Local-energy lower bounds in the ¹S sector of charges −1, −1, +2 with masses 1, 1, 6

Particles 1, 2 and 3 have charges −1, −1, +2 and masses 1, 1, 6, and move in continuous space. The first two are identical, with spin ½. With ħ = 1,
H = p₁²/2 + p₂²/2 + p₃²/12 − 2/r₁ − 2/r₂ + 1/r₁₂,
where r₁ and r₂ are measured from particle 3 and p₃ = −p₁ − p₂.
The ¹S sector has L = 0, even parity and symmetry in the positions of 1 and 2. Its continuum starts at E∞ = −12/7, the 1s energy of the pair (1, 3), whose reduced mass is 6/7. Bound the bottom E₁ of its spectrum from below without knowing any higher level, with gaps relative to the binding energy B = E∞ − E₁.

Bounds and the final range are rounded outwards (lower ends down, upper ends up). Gaps come from the printed numbers.

Barta's inequality. Take φ = exp(−S), which needn't be normalizable. Writing ψ = φf gives ⟨H⟩ = ∫ |φ|² Σᵢ|∇ᵢf|²/(2mᵢ) + ⟨Hφ/φ⟩, so E₁ is at least the infimum of the local energy Hφ/φ = V + Σᵢ(ΔᵢS − |∇ᵢS|²)/(2mᵢ). The poles of the potential V cancel if S's slope in each distance is exactly that pair's reduced mass times its attraction, here (6/7) × 2 and −0.5 × 1. That gives S₀ = (12/7)r₁ + (12/7)r₂ − 0.5r₁₂ and, with θᵢ the angle at particle i,
Hφ/φ = −103/28 + (6/7) cos θ₁ + (6/7) cos θ₂ − (24/49) cos θ₃.
This is least on a straight line, since a stationary triangle would need all three cosines' coefficients to share a strict sign. With particle 1, 2 or 3 in the middle it is −817/196, −817/196 or −289/196, so E₁ ≥ −817/196. Dropping the repulsion and p₃² gives −4, which is better. From above, 154 Hylleraas terms give E₁ ≤ −2.47745, which sets the scale B ≈ 0.7632.

Cubic corrections. Take S = S₀ + P/(ℓ² + r₁² + r₂²) with ℓ = 2, where the cubic P leaves those slopes unchanged wherever two particles meet. Hφ/φ is concave in P, so the best P solves a convex problem. Its terms were dropped one at a time, always the one least missed on a sample of triangles. The table admits them in the reverse order, and gives the best bound so far:
term added | E₁ ≥ | gap/B
r₁₂² | −817/196 | 2.2
(r₁ + r₂)(r₁r₂ − r₁₂²) | −3.62 | 1.5
(r₁³ + r₂³) | −3.137 | 0.86
r₁₂³ | −3.131 | 0.86
[r₁r₂(r₁ + r₂ − r₁₂) + r₁₂(r₁² + r₂²)/2] | −2.964 | 0.64
(r₁² + r₂²) | −2.926 | 0.59
With all the terms, ℓ = 0.4 gives −3.093, ℓ = 0.9 gives −2.973 and ℓ = 5 gives −3.116.

Certificates. Clearing denominators turns Hφ/φ − E into a polynomial of degree 11, and its Bernstein coefficients are checked to be nonnegative on boxes of size and shape that cover all triangles, however large. With P's coefficients rounded, which can cost a little,
P = 0.77r₁₂² − 0.25(r₁ + r₂)(r₁r₂ − r₁₂²) proves E₁ ≥ −3.63;
P = 0.87r₁₂² − 0.37(r₁³ + r₂³) − 0.12(r₁ + r₂)(r₁r₂ − r₁₂²) proves E₁ ≥ −3.142;
P = 0.37(r₁² + r₂²) + 0.75r₁₂² − 0.78(r₁³ + r₂³) − 0.31r₁₂³ − 0.46(r₁ + r₂)(r₁r₂ − r₁₂²) + 0.55[r₁r₂(r₁ + r₂ − r₁₂) + r₁₂(r₁² + r₂²)/2] proves E₁ ≥ −2.928. On a few triangles, the local energy of S₀ compares as follows with that for the last P, whose three parts use the unrounded slopes:
r₁, r₂, r₁₂ | Hφ/φ for S₀ | S's three slopes | V | terms linear in S | quadratic term | Hφ/φ
0.7, 1.4, 0.7 | −4.17 | 1.68, 1.31, −0.177 | −2.86 | 3.37 | −3.11 | −2.60
0.7, 1.4, 2.1 | −1.47 | 1.74, 1.39, 0.00243 | −3.80952 | 3.70626 | −2.49475 | −2.59801
0.7, 3.5, 2.8 | −4.17 | 1.77, 0.854, 0.0904 | −3.07 | 3.27 | −2.42 | −2.22
0.7, 3.5, 4.2 | −1.47 | 1.84, 0.924, −0.00540 | −3.19 | 3.34 | −2.18 | −2.03
1.4, 2.1, 2.8 | −2.22 | 1.55, 1.15, 0.0843 | −2.024 | 1.577 | −2.285 | −2.732
2.8, 3.5, 0.7 | −4.17 | 1.50, 1.19, −0.301 | 0.143 | 0.214 | −2.619 | −2.262

What holds the cubic bound down at ℓ = 2. The dual optimum (uncertified) is a distribution over the triangles where Hφ/φ is least, here with r₁ ≤ r₂. Each row merges nearby triangles and shows the heaviest:
weight | r₁, r₂, r₁₂
53% | 1.24, 1.24, 2.16
27% | 0.487, 0.487, ≈ 0 (flat)
15% | infinitely large, as ≈ 0 : 1.00 : 1.00 (flat)
5% | ≈ 0, 0.973, 0.973 (flat)
< 1% | all others

Higher degrees. Take S = S₀ + P/(ℓ² + r₁² + r₂²)ⁿ, with P of degree 2n + 1 and ℓ from a coarse scan:
n | coefficients | ℓ | E₁ ≥ | gap/B | seconds
1 | 6 | 2 | −2.926 | 0.59 | 0.9
2 | 23 | 1 | −2.5546 | 0.10 | 4
3 | 55 | 0.9 | −2.4933 | 0.021 | 10
4 | 106 | 1 | −2.48055 | 0.0041 | 40
So −2.48055 ≤ E₁ ≤ −2.47745. The binding energy lies between 0.76316 and 0.76627.